Gap of a valence-bond solid of spins 2 and 3

An infinite chain repeats the sites A, B, C, D, of spins 2, 2, 3, 3. H = Σhᵢ has P(4) on AB, 4P(3) + 4P(4) + 4P(5) on BC, 2P(4) + 2P(5) + 2P(6) on CD and 4P(3) + 4P(4) + 4P(5) on DA, where P(J) projects two neighbours on total spin J. Bound the bulk gap Δ.

All bounds are rounded outwards (lower ones down, upper ones up). The percentage width comes from the printed bounds, as does the factor after “at least”, which is rounded down.

The ground state Ω has n = 1, 3, 3, 3 spin-½ singlets on AB, BC, CD, DA, which caps J at 3, 2, 3, 2, and is unique by the AKLT argument. With x = Sᵢ·Sᵢ₊₁:
AB: J = 0, 1, 2, 3, 4 has x = −6, −5, −3, 0, 4, so h = (x + 6)(x + 5)(x + 3)x/2520
BC, DA: J = 1, 2, 3, 4, 5 has x = −8, −6, −3, 1, 6, so h = (x + 8)(x + 6)(3x² − 26x + 63)/630
CD: J = 0, 1, 2, 3, 4, 5, 6 has x = −12, −11, −9, −6, −2, 3, 9, so h = (x + 12)(x + 11)(x + 9)(x + 6)(2x² − 26x + 75)/170100

Upper bounds. The single mode ΣuᵢSᵢᶻΩ is orthogonal to Ω. Sᵢᶻ raises a bond's total spin J by at most 1, so the bond costs K|uᵢ − uᵢ₊₁|², with K the product of the top J's probability, the mean squared matrix element and the first penalty. Correlations are ⟨SᵢᶻSⱼᶻ⟩ = (Sᵢ+1)(Sⱼ+1)/3 times −n/(n+2) for each bond between.
bond | J: probability | squared element | K | −n/(n+2)
AB | 0: 1/10, 1: 27/100, 2: 7/20, 3: 7/25 | 3 → 4: 3/7 | 3/25 | −1/3
BC | 1: 3/5, 2: 2/5 | 2 → 3: 6/5 | 48/25 | −3/5
CD | 0: 1/7, 1: 12/35, 2: 12/35, 3: 6/35 | 3 → 4: 11/7 | 132/245 | −3/5
DA | 1: 3/5, 2: 2/5 | 2 → 3: 6/5 | 48/25 | −3/5
For uᵢ = (−1)ⁱ a cell has energy 22044/1225 and squared norm 1406/29, so Δ ≤ 0.372. Multiplying uᵢ by 0, 0, 1, 1 on A, B, C, D changes these to 7344/1225 and 520/29, so Δ ≤ 0.335. Optimizing a plane wave that alters Ω's matrix-product tensors on 1, 2 sites (34, 180 parameters, 0.1 s) gives Δ ≤ 0.215, 0.163 at a phase per cell of 0. On 1 site, waves with Sᶻ = 0, 1, 2 give 0.215, 0.215, 0.887.

On three sites the penalized spins of the two bonds overlap by 6j symbols. The lowest sectors of h₁ + h₂ with several states in which both bonds can be penalized:
sites | total spin | bond spins | overlaps | least nonzero level
ABC | 2 | 4 × 3,4 | [[√21/14,1/14]] | 6/7
ABC | 3 | 4 × 3,4,5 | [[√385/35,√55/35,√5/70]] | (E − 4)²(245E² − 1225E + 627) = 0, E = 0.5789
ABC | 4 | 4 × 3,4,5 | [[√231/21,3/7,1/√84]] | (E − 4)²(49E² − 245E + 55) = 0, E = (35 − √1005)/14
BCD | 2 | 3,4,5 × 4 | [[√385/35], [√55/35], [√5/70]] | (E − 4)²(245E² − 1470E + 1254) = 0, E = 1.030
BCD | 3 | 3,4,5 × 4,5 | [[√77/14,√77/21], [1/2,1/7], [1/7,1/42]] | (E − 4)(7203E⁴ − 86436E³ + 325066E² − 394548E + 72600) = 0, E = 0.2224
BCD | 4 | 3,4,5 × 4,5,6 | [[√231/154,2/3,√286/66], [69√55/770,4√105/105,√(13/2310)], [3√2145/385,√455/210,1/√6930]] | (E − 6)(3087E⁴ − 37044E³ + 154098E² − 257796E + 146168) = 0, E = 1.245
DAB has the same least levels as ABC.
CDA has the same least levels as BCD.
Over all sectors, listed or not, the nonzero levels are at least 0.2355 on ABC and DAB; 0.2223 on BCD and CDA. As H² ≥ Σ(hᵢ + hᵢ₊₁)² − Σhᵢ², and h² is at most its largest weight times h, H² ≥ γH holds with γ, set by BC, equal to 0.2355 + 0.2223 − 4, which is not positive.

Lower bounds. Let εₘ be the least nonzero level of m consecutive terms with open ends. Terms more than 1 apart commute, so their products are ≥ 0, and ‖h‖ ≤ 4. Squaring the block and adding its translates, as Knabe did, then gives Δ ≥ (mεₘ − 4)/(m − 1), which no length below makes positive. More flexibly, a semidefinite program makes Σᵢⱼhᵢhⱼ/(m − |i − j|) − γΣhᵢ/m + Y⊗1 − 1⊗Y ≥ 0 on the block, where Y acts on the excited states of m − 1 terms, within each total spin. Over all translates Y cancels and only distant products are missing, so H² ≥ γH and Δ ≥ γ.
m | largest matrix | εₘ ≥ | its total spin and sites | unknowns in Y | γ | seconds
2 | 5 | 0.2223 | 3, BCD | 10 | fails (≈ −1.7) | 0.09
3 | 22 | 0.1792 | 1, BCDA | 206 | fails (≈ −0.11) | 0.7
4 | 120 | 0.1832 | 3, ABCDA | 4585 | 0.130 | 26

What mattered at m = 4. Each version of that inequality is limited by a worst block state (uncertified), whose products at distance 0, 1, … add up to about the best γ, in units of its energy.
version | % of its energy in the leading parts of h | products by distance | γ
Y = 0 | CD(4): 45, BC(3): 13, DA(3): 13, AB(4): 13, the rest: 16 | 2.611, −3.320, 0.301, 0.003 | none
no products beyond distance 1 | CD(4): 38, AB(4): 21, BC(3): 12, DA(3): 12, the rest: 17 | 2.451, −3.063 | none
full | CD(4): 38, AB(4): 31, BC(3): 11, DA(3): 11, the rest: 9 | 2.195, −2.467, 0.390, 0.012 | 0.130

So 0.130 ≤ Δ ≤ 0.163, a width of 20% of the upper bound. The bound from the best explicit u above is too high by a factor of at least 2.0.